The order of the low levels of BeH₂⁴⁺ (triangle with sides R and 3R/2 at 120°, R = 1.25 bohr)

Two electrons move in the continuum around fixed nuclei: H(1) is a distance R from Be and H(2) is 3R/2 from it, at an angle of 120°, where R = 1.25. In atomic units Ĥ = h₁ + h₂ + 1/r₁₂, with h = −∇²/2 − 1/r_H(1) − 4/r_Be − 1/r_H(2). Energies omit the nuclear repulsion, 4/1.25 + 4/1.875 + 1/2.724 ≈ 5.700. The point group is Cs, with H(1) at (1.23, 0, 0), Be at (0.0088, −0.28, 0) and H(2) at (−1.26, 1.10, 0). Levels are numbered 1¹A′, 2¹A′, … in each sector. How much of their order can be proved?

Bounds are rounded outwards (lower ones down, upper ones up). Gaps come from the printed numbers.

The states of h below −0.86 are counted by the eigenvalues above 1 of its Birman–Schwinger kernel. Expanding that in 1950 Sturmians, with a bound on the rest, shows that eigenvalue number 31 is at most 0.946, so there are only 30: 20×a′ + 10×a″. Gaussian orbitals |i⟩ approximate those, and 11×a′ + 4×a″ more allow for correlation. Bounds on their residuals prove h ≥ Σ eᵢ|i⟩⟨i| − 0.86(1 − P), where P projects on all 45. These are the main ones used below, with their radius about the centre of charge, their mean inverse distance from each kind of centre (which shows where they sit) and their e:

orbital | √⟨r²⟩ | ⟨1/r_H(1)⟩ | ⟨1/r_Be⟩ | ⟨1/r_H(2)⟩ | e
1a′ | 0.511 | 0.81 | 4.00 | 0.53 | −9.339
2a′ | 1.28 | 1.47 | 1.07 | 0.42 | −3.674
3a′ | 1.31 | 0.57 | 0.99 | 0.93 | −3.399
1a″ | 1.27 | 0.68 | 1.07 | 0.49 | −3.145
4a′ | 1.5 | 0.58 | 1.07 | 0.47 | −3.001
5a′ | 2.0 | 0.49 | 0.68 | 1.05 | −2.168

Without repulsion a configuration has its bare energy, the sum of its e. A state with an electron outside P is only known to lie above −9.339 − 0.86 = −10.199, a ceiling on every bound from these orbitals. Bazley's projection restores part of the repulsion: by Cauchy–Schwarz, 1/r₁₂ is at least the operator that is (Q r₁₂ Q)⁻¹ on a set Q of configurations and 0 elsewhere, so that replacement lowers every level. Here Q holds all 2025 products, and the true Ĥ in the same space gives upper bounds (19 s). Each gap is relative to the level's distance below the one-electron ion at −9.337.

level | leading configuration (uncertified) | its bare energy | lower | upper | gap
1¹A′ | (1a′)² 98% | −9.339 − 9.339 = −18.678 | −16.487 | −16.323 | 2.3%
1³A′ | 1a′ 2a′ 96% | −9.339 − 3.674 = −13.013 | −12.159 | −12.146 | 0.46%
2¹A′ | 1a′ 2a′ 95% | −9.339 − 3.674 = −13.013 | −12.050 | −12.017 | 1.2%
2³A′ | 1a′ 3a′ 93% | −9.339 − 3.399 = −12.738 | −11.949 | −11.939 | 0.38%
3¹A′ | 1a′ 3a′ 91% | −9.339 − 3.399 = −12.738 | −11.883 | −11.860 | 0.91%
1³A″ | 1a′ 1a″ 96% | −9.339 − 3.145 = −12.484 | −11.598 | −11.585 | 0.58%
1¹A″ | 1a′ 1a″ 93% | −9.339 − 3.145 = −12.484 | −11.521 | −11.494 | 1.3%
3³A′ | 1a′ 4a′ 94% | −9.339 − 3.001 = −12.340 | −11.511 | −11.499 | 0.56%
4¹A′ | 1a′ 4a′ 91% | −9.339 − 3.001 = −12.340 | −11.422 | −11.394 | 1.4%
4³A′ | 1a′ 5a′ 93% | −9.339 − 2.168 = −11.507 | −10.915 | −10.898 | 1.1%
5¹A′ | 1a′ 5a′ 85% | −9.339 − 2.168 = −11.507 | −10.883 | −10.860 | 1.5%

The same calculation puts every other level at −10.758 or above, so exactly 6·1 + 5·3 = 21 states lie lower, counting each level's spin and spatial degeneracy. The proved order is 1¹A′ < 1³A′ < 2¹A′ < 2³A′ < 3¹A′ < 1³A″ < {1¹A″, 3³A′} < 4¹A′ < 4³A′ < 5¹A′, with overlapping enclosures in braces.

Separate Temple–Lehmann bounds with correlated Gaussians narrow 1¹A′ to [−16.3318154, −16.3317857], 1³A′ to [−12.15000, −12.14786] and 1³A″ to [−11.587538, −11.587089].

Where one configuration makes up at least half of both a triplet and a singlet of the same symmetry, the best of these enclosures test Hund's rule. The means are those of the pure configuration in each spin:

configuration | levels | ⟨r₁₂⟩ | ⟨1/r₁₂⟩ | singlet − triplet | lower level
1a′ 2a′ | 1³A′, 2¹A′ | 1.29, 1.23 | 0.908, 1.08 | [0.09786, 0.13300] | triplet
1a′ 3a′ | 2³A′, 3¹A′ | 1.40, 1.34 | 0.858, 0.997 | [0.056, 0.089] | triplet
1a′ 1a″ | 1³A″, 1¹A″ | 1.25, 1.18 | 0.956, 1.11 | [0.066089, 0.093538] | triplet
1a′ 4a′ | 3³A′, 4¹A′ | 1.36, 1.31 | 0.880, 1.05 | [0.077, 0.117] | triplet
1a′ 5a′ | 4³A′, 5¹A′ | 1.97, 1.95 | 0.623, 0.677 | [0.015, 0.055] | triplet